Closed walks for free fermions on a graph of six sites and seven bonds

Each site has one fermion mode, and the number of particles is free. Enclose the lowest eigenvalue E₀ of
  (a) H = (−2c₁†c₂ − 2c₁†c₃ + c₂†c₃ + c₂†c₄ + c₃†c₄ − c₄†c₅ − c₄†c₆ + h.c.)
  (b) H = (−c₁†c₂ − c₁†c₃ − c₂†c₃ − c₂†c₄ − c₃†c₄ − c₄†c₅ − c₄†c₆ + h.c.) + 2c₁†c₁ + c₂†c₂ + c₃†c₃
  (c) H = (−2c₁†c₂ − 2c₁†c₃ − 2c₂†c₃ − c₂†c₄ − c₃†c₄ − 2c₄†c₅ − 2c₄†c₆ + h.c.)

Bounds, including intermediate ones, are rounded outwards (lower ones down, upper ones up). Percentages come from the rounded numbers as printed.

(a) Let T be the one-particle matrix. Filling its negative levels gives E₀ = (tr T − S)/2, with S = tr |T|. S is bounded through the traces of powers of T, which are sums over closed walks. Here tr T = 0. Applied to each site's unit vector, T, T² and T³ give
  site 1: (0, −2, −2, 0, 0, 0), (8, −2, −2, −4, 0, 0), (8, −22, −22, −4, 4, 4)
  site 2 (and 3, in another order): (−2, 0, 1, 1, 0, 0), (−2, 6, 5, 1, −1, −1), (−22, 10, 11, 13, −1, −1)
  site 4: (0, 1, 1, 0, −1, −1), (−4, 1, 1, 4, 0, 0), (−4, 13, 13, 2, −4, −4)
  site 5 (and 6): (0, 0, 0, −1, 0, 0), (0, −1, −1, 0, 1, 1), (4, −1, −1, −4, 0, 0)
Their squared norms add up to tr T² = 8 + 2·6 + 4 + 2 = 26, tr T⁴ = 88 + 2·68 + 34 + 2·4 = 266 and tr T⁶ = 1080 + 2·876 + 390 + 2·34 = 3290. By Hölder's inequality, √((tr T²)³/tr T⁴) ≤ S ≤ √(n tr T²) for n sites. That is √(26³/266) ≤ S ≤ √(6·26), or 8.1286 ≤ S ≤ 12.4900.

By the rows' sums of absolute values, every level has a size x between 0 and 4. Sum over the levels a polynomial that is nonnegative there, and whose only odd power is x:
  (2x − 3)²(4 − x)(x + 7) = −4x⁴ + 139x² − 363x + 252, so S ≤ (−4·266 + 139·26 + 252·6)/363 = 1354/121 ≤ 11.1901
  (x² − 5x + 5)²(x² + 10x + 30) = x⁶ − 35x⁴ + 575x² − 1250x + 750, so S ≤ (3290 − 35·266 + 575·26 + 750·6)/1250 = 10.744
  x(2x − 5)²(4 − x)(36x² + 324x + 845) = −144x⁶ + 4504x⁴ − 56325x² + 84500x, so S ≥ (144·3290 − 4504·266 + 56325·26)/84500 ≥ 8.7591
Finally, E₀ = −S/2.

Hence −5.372 ≤ E₀ ≤ −4.3795, a gap of 23% of the upper bound's depth below the spectrum's mean (at 0). Numerically (uncertified) E₀ ≈ −5.0124, so the upper bound has 64% of the slack.

(b) Here tr T = 4. Applied to each site's unit vector, T, T² and T³ give
  site 1: (2, −1, −1, 0, 0, 0), (6, −2, −2, 2, 0, 0), (16, −8, −8, 4, −2, −2)
  site 2 (and 3): (−1, 1, −1, −1, 0, 0), (−2, 4, 0, 0, 1, 1), (−8, 6, −2, −6, 0, 0)
  site 4: (0, −1, −1, 0, −1, −1), (2, 0, 0, 4, 0, 0), (4, −6, −6, 0, −4, −4)
  site 5 (and 6): (0, 0, 0, −1, 0, 0), (0, 1, 1, 0, 1, 1), (−2, 0, 0, −4, 0, 0)
So tr T² = 6 + 2·4 + 4 + 2 = 20, tr T⁴ = 48 + 2·22 + 20 + 2·4 = 120 and tr T⁶ = 408 + 2·140 + 120 + 2·20 = 848. By Hölder's inequality, √(20³/120) ≤ S ≤ √(6·20), or 8.1649 ≤ S ≤ 10.9545.

Now x ≤ 4:
  (2x − 3)²(4 − x)(x + 7) = −4x⁴ + 139x² − 363x + 252, so S ≤ (−4·120 + 139·20 + 252·6)/363 = 3812/363 ≤ 10.5014
  (2x² − 8x + 7)²(2x² + 16x + 39) = 8x⁶ − 172x⁴ + 1894x² − 3584x + 1911, so S ≤ (8·848 − 172·120 + 1894·20 + 1911·6)/3584 = 2535/256 ≤ 9.9024
  x(2x − 5)²(4 − x)(36x² + 324x + 845) = −144x⁶ + 4504x⁴ − 56325x² + 84500x, so S ≥ (144·848 − 4504·120 + 56325·20)/84500 ≥ 8.3802
Finally, E₀ = (4 − S)/2.

Hence −2.9512 ≤ E₀ ≤ −2.1901, a gap of 18% of the upper bound's depth below the spectrum's mean (at 2). Numerically E₀ ≈ −2.5402, so the lower bound has 54% of the slack.

(c) Here tr T = 0. Applied to each site's unit vector, T, T² and T³ give
  site 1: (0, −2, −2, 0, 0, 0), (8, 4, 4, 4, 0, 0), (−16, −28, −28, −8, −8, −8)
  site 2 (and 3): (−2, 0, −2, −1, 0, 0), (4, 9, 5, 2, 2, 2), (−28, −20, −28, −22, −4, −4)
  site 4: (0, −1, −1, 0, −2, −2), (4, 2, 2, 10, 0, 0), (−8, −22, −22, −4, −20, −20)
  site 5 (and 6): (0, 0, 0, −2, 0, 0), (0, 2, 2, 0, 4, 4), (−8, −4, −4, −20, 0, 0)
So tr T² = 8 + 2·9 + 10 + 2·4 = 44, tr T⁴ = 112 + 2·134 + 124 + 2·40 = 584 and tr T⁶ = 2016 + 2·2484 + 1848 + 2·496 = 9824. By Hölder's inequality, √(44³/584) ≤ S ≤ √(6·44), or 12.0773 ≤ S ≤ 16.2481.

Now x ≤ 6:
  (2x − 5)²(6 − x)(x + 11) = −4x⁴ + 339x² − 1445x + 1650, so S ≤ (−4·584 + 339·44 + 1650·6)/1445 = 4496/289 ≤ 15.5571
  (x² − 6x + 8)²(x² + 12x + 44) = x⁶ − 48x⁴ + 1200x² − 3456x + 2816, so S ≤ (9824 − 48·584 + 1200·44 + 2816·6)/3456 = 1609/108 ≤ 14.8982
Finally, E₀ = −S/2.

Hence −7.4491 ≤ E₀ ≤ −6.0386, a gap of 23% of the upper bound's depth below the spectrum's mean (at 0). Numerically E₀ ≈ −6.9930, so the upper bound has 68% of the slack.